A quadrilateral in the magnetic field B = 4

The vertices are (0, 0), (3, 0), (3, 3) and (0, 1). Bound the lowest eigenvalue λ₁ of the continuum (−i∇ − A)², with curl A = B and hard walls.

Bounds, including that on |A|, are rounded outwards (lower ones down, upper ones up). Percentages come from the printed bounds.

The flux is 4×6/2π = 3.82 quanta. Take A = B(0.1x − 0.5y + 0.3, 0.5x − 0.1y − 0.8).

corner | A/B | squared
(0, 0) | (0.3, −0.8) | 0.73
(3, 0) | (0.6, 0.7) | 0.85
(3, 3) | (−0.9, 0.4) | 0.97
(0, 1) | (−0.2, −0.9) | 0.85

So |A| ≤ 0.985B, and by the triangle inequality no √λₙ moves faster than 0.985 per unit of B. If the bound so carried for level n exceeds Ritz value n − 1, Lehmann–Goerisch restores tight lower bounds below n. Each step thus spends at least one level. At B = 0, where Lehmann–Goerisch starts the chain from Liu's bound on a higher level, 3.8240 ≤ λ₁ ≤ 3.8241. Each row carries one bound to the next field, checks it against the Ritz value below it, and encloses λ₁ there.

at the old B | new B | carried bound | Ritz | λ₁
λ₃₃ ≥ 82.26 | 0.02 | (√82.26 − 0.0197)² ≥ 81.90 | λ₃₂ ≤ 79.86 | 3.824 to 3.825
λ₃₀ ≥ 76.94 | 0.12 | (√76.94 − 0.0985)² ≥ 75.22 | λ₂₉ ≤ 72.95 | 3.825 to 3.826
λ₂₇ ≥ 70.29 | 0.2 | (√70.29 − 0.0788)² ≥ 68.97 | λ₂₆ ≤ 67.47 | 3.827 to 3.828
λ₂₆ ≥ 66.90 | 0.26 | (√66.90 − 0.0591)² ≥ 65.93 | λ₂₅ ≤ 64.65 | 3.829 to 3.830
λ₂₄ ≥ 62.95 | 0.42 | (√62.95 − 0.1576)² ≥ 60.47 | λ₂₃ ≤ 59.39 | 3.838 to 3.839
λ₂₃ ≥ 58.83 | 0.44 | (√58.83 − 0.0197)² ≥ 58.52 | λ₂₂ ≤ 57.75 | 3.840 to 3.841
λ₂₁ ≥ 56.44 | 0.68 | (√56.44 − 0.2364)² ≥ 52.94 | λ₂₀ ≤ 52.28 | 3.862 to 3.863
λ₂₀ ≥ 51.90 | 0.76 | (√51.90 − 0.0788)² ≥ 50.77 | λ₁₉ ≤ 50.15 | 3.871 to 3.872
λ₁₉ ≥ 49.69 | 0.8 | (√49.69 − 0.0394)² ≥ 49.13 | λ₁₈ ≤ 48.75 | 3.876 to 3.877
λ₁₈ ≥ 48.42 | 0.96 | (√48.42 − 0.1576)² ≥ 46.25 | λ₁₇ ≤ 45.82 | 3.899 to 3.900
λ₁₇ ≥ 45.42 | 1.04 | (√45.42 − 0.0788)² ≥ 44.36 | λ₁₆ ≤ 44.03 | 3.912 to 3.913
λ₁₆ ≥ 43.61 | 1.18 | (√43.61 − 0.1379)² ≥ 41.80 | λ₁₅ ≤ 41.47 | 3.938 to 3.939
λ₁₅ ≥ 41.27 | 1.4 | (√41.27 − 0.2167)² ≥ 38.53 | λ₁₄ ≤ 38.21 | 3.984 to 3.985
λ₁₄ ≥ 38.00 | 1.56 | (√38.00 − 0.1576)² ≥ 36.08 | λ₁₃ ≤ 35.87 | 4.023 to 4.024
λ₁₃ ≥ 35.67 | 1.68 | (√35.67 − 0.1182)² ≥ 34.27 | λ₁₂ ≤ 34.13 | 4.054 to 4.055
λ₁₂ ≥ 34.00 | 1.88 | (√34.00 − 0.197)² ≥ 31.74 | λ₁₁ ≤ 31.54 | 4.111 to 4.112
λ₁₁ ≥ 31.39 | 2.14 | (√31.39 − 0.2561)² ≥ 28.58 | λ₁₀ ≤ 28.28 | 4.195 to 4.196
λ₁₀ ≥ 28.23 | 2.26 | (√28.23 − 0.1182)² ≥ 26.98 | λ₉ ≤ 26.79 | 4.238 to 4.239
λ₉ ≥ 26.72 | 2.58 | (√26.72 − 0.3152)² ≥ 23.56 | λ₈ ≤ 23.34 | 4.360 to 4.361
λ₈ ≥ 23.29 | 2.74 | (√23.29 − 0.1576)² ≥ 21.79 | λ₇ ≤ 21.61 | 4.427 to 4.428
λ₇ ≥ 21.59 | 3.08 | (√21.59 − 0.3349)² ≥ 18.58 | λ₆ ≤ 18.40 | 4.582 to 4.583
λ₆ ≥ 18.37 | 3.38 | (√18.37 − 0.2955)² ≥ 15.92 | λ₅ ≤ 15.82 | 4.731 to 4.732
λ₅ ≥ 15.80 | 3.66 | (√15.80 − 0.2758)² ≥ 13.68 | λ₄ ≤ 13.51 | 4.881 to 4.882
λ₄ ≥ 13.49 | 4 | (√13.49 − 0.3349)² ≥ 11.14 | λ₃ ≤ 9.966 | 5.07664 to 5.07666

After 24 steps with 656 quintic functions (6.8 s), 5.07664 ≤ λ₁ ≤ 5.07666, a width of 0.0016% of the magnetic shift, which is about 5.07666 − 3.8240 = 1.25266. Also 7.182 ≤ λ₂ ≤ 7.183 and 9.965 ≤ λ₃ ≤ 9.966. The Landau bound λ₁ ≥ B reaches 79% of λ₁, and the diamagnetic bound, which is the field-free 3.8240, reaches 75%. Uncertified, the field-free state has the position covariance C ≈ [0.233, 0.049; 0.049, 0.160], so its shift B² det C/tr C ≈ 1.42 in the best linear gauge is 1.13 times the true one.